A particle on a graph of seven sites and ten bonds with three leads

A particle hops with amplitude −1 along the bonds 1–2, 1–3, 2–4, 3–5, 3–6, 4–5, 4–6, 4–7, 5–7, 6–7, and along semi-infinite chains: one at site 1, one at site 3 and one at site 5. The graph's sites have energies ε, and the chains' sites 0. Is the bottom of the spectrum, E₀, a bound state below the band edge −2?
  (a) ε = (0, 0, 0, 0, 1, 0, 0)
  (b) ε = (3, 1, 3, 3, 1, 1, 1)
  (c) ε = (0, 1, 1, −1, 0, 0, 1)
  (d) ε = (1, 2, 1, 2, 0, 3, 0)

Bounds are rounded outwards (lower ones down, upper ones up). Percentages come from the rounded numbers as printed.

(a) No hopping is positive, so for any positive ψ, H minus the ratios Hψ/ψ is a sum of squares. The least ratio is therefore a lower bound, even if ψ is not normalizable. Let ψ change by a factor x with each step out along a chain, where the ratio is then −x − 1/x. With x = 2/5 and ψ = (14, 14, 23, 28, 21, 25, 25), Hψ on the graph is
  −14 − 23 − 28/5 = −213/5, −14 − 28 = −42, −14 − 21 − 25 − 46/5 = −346/5, −14 − 21 − 25 − 25 = −85, 21 − 23 − 28 − 25 − 42/5 = −317/5, −23 − 28 − 25 = −76, −28 − 21 − 25 = −74
The least ratio is −213/70 there and −29/10 outside, so E₀ ≥ −213/70 ≥ −3.0429.

For an upper bound, take x = 2/5 and ψ = (4, 4, 6, 8, 6, 7, 7). A chain at site i has the amplitudes ψᵢx, ψᵢx², …, which add ψᵢ²x²/(1 − x²) to the squared norm and −2ψᵢ²x/(1 − x²) to the energy. Over the chains Σψᵢ² = 88, so ⟨H⟩ = [−2(16 + 24 + 32 + 36 + 42 + 48 + 56 + 56 + 42 + 49) + 36 − 88·(20/21)]/[266 + 88·(4/21)] = −8923/2969 ≤ −3.0053. As that is below −2, the particle binds.

Hence −3.0429 ≤ E₀ ≤ −3.0053, a gap of 3.7% of the trial state's binding energy (3.0053 − 2 = 1.0053). Numerically (uncertified) E₀ ≈ −3.0081, so the lower bound has 93% of the slack.

(b) With x = 1 and ψ = (2, 2, 3, 3, 5, 4, 4), Hψ is
  6 − 2 − 3 − 2 = −1, 2 − 2 − 3 = −3, 9 − 2 − 5 − 4 − 3 = −5, 9 − 2 − 5 − 4 − 4 = −6, 5 − 3 − 3 − 4 − 5 = −10, 4 − 3 − 3 − 4 = −6, 4 − 3 − 5 − 4 = −8
The least ratio is −2 there and −2 outside, so E₀ ≥ −2. So nothing binds below the band. Long waves on a chain approach −2, so E₀ = −2.

(c) With x = 4/11 and ψ = (8, 9, 12, 29, 20, 18, 16), Hψ is
  −9 − 12 − 32/11 = −263/11, 9 − 8 − 29 = −28, 12 − 8 − 20 − 18 − 48/11 = −422/11, −29 − 9 − 20 − 18 − 16 = −92, −12 − 29 − 16 − 80/11 = −707/11, −12 − 29 − 16 = −57, 16 − 29 − 20 − 18 = −51
The least ratio is −707/220 there and −137/44 outside, so E₀ ≥ −707/220 ≥ −3.2137.

For an upper bound, take x = 1/3 and ψ = (2, 2, 3, 7, 5, 4, 4). Over the chains Σψᵢ² = 38, so ⟨H⟩ = [−2(4 + 6 + 14 + 15 + 12 + 35 + 28 + 28 + 20 + 16) + 4 + 9 − 49 + 16 − 38·(3/4)]/[123 + 38·(1/8)] = −1618/511 ≤ −3.1663. As that is below −2, the particle binds.

Hence −3.2137 ≤ E₀ ≤ −3.1663, a gap of 4.1% of the trial state's binding energy (3.1663 − 2 = 1.1663). Numerically E₀ ≈ −3.1730, so the lower bound has 86% of the slack.

(d) With x = 6/11 and ψ = (8, 6, 16, 15, 28, 10, 22), Hψ is
  8 − 6 − 16 − 48/11 = −202/11, 12 − 8 − 15 = −11, 16 − 8 − 28 − 10 − 96/11 = −426/11, 30 − 6 − 28 − 10 − 22 = −36, −16 − 15 − 22 − 168/11 = −751/11, 30 − 16 − 15 − 22 = −23, −15 − 28 − 10 = −53
The least ratio is −751/308 there and −157/66 outside, so E₀ ≥ −751/308 ≥ −2.4384.

For an upper bound, take x = 1/2 and ψ = (2, 2, 5, 5, 9, 3, 7). Over the chains Σψᵢ² = 110, so ⟨H⟩ = [−2(4 + 10 + 10 + 45 + 15 + 45 + 15 + 35 + 63 + 21) + 4 + 8 + 25 + 50 + 27 − 110·(4/3)]/[197 + 110·(1/3)] = −1676/701 ≤ −2.3908. As that is below −2, the particle binds.

Hence −2.4384 ≤ E₀ ≤ −2.3908, a gap of 12% of the trial state's binding energy (2.3908 − 2 = 0.3908). Numerically E₀ ≈ −2.3989, so the lower bound has 83% of the slack.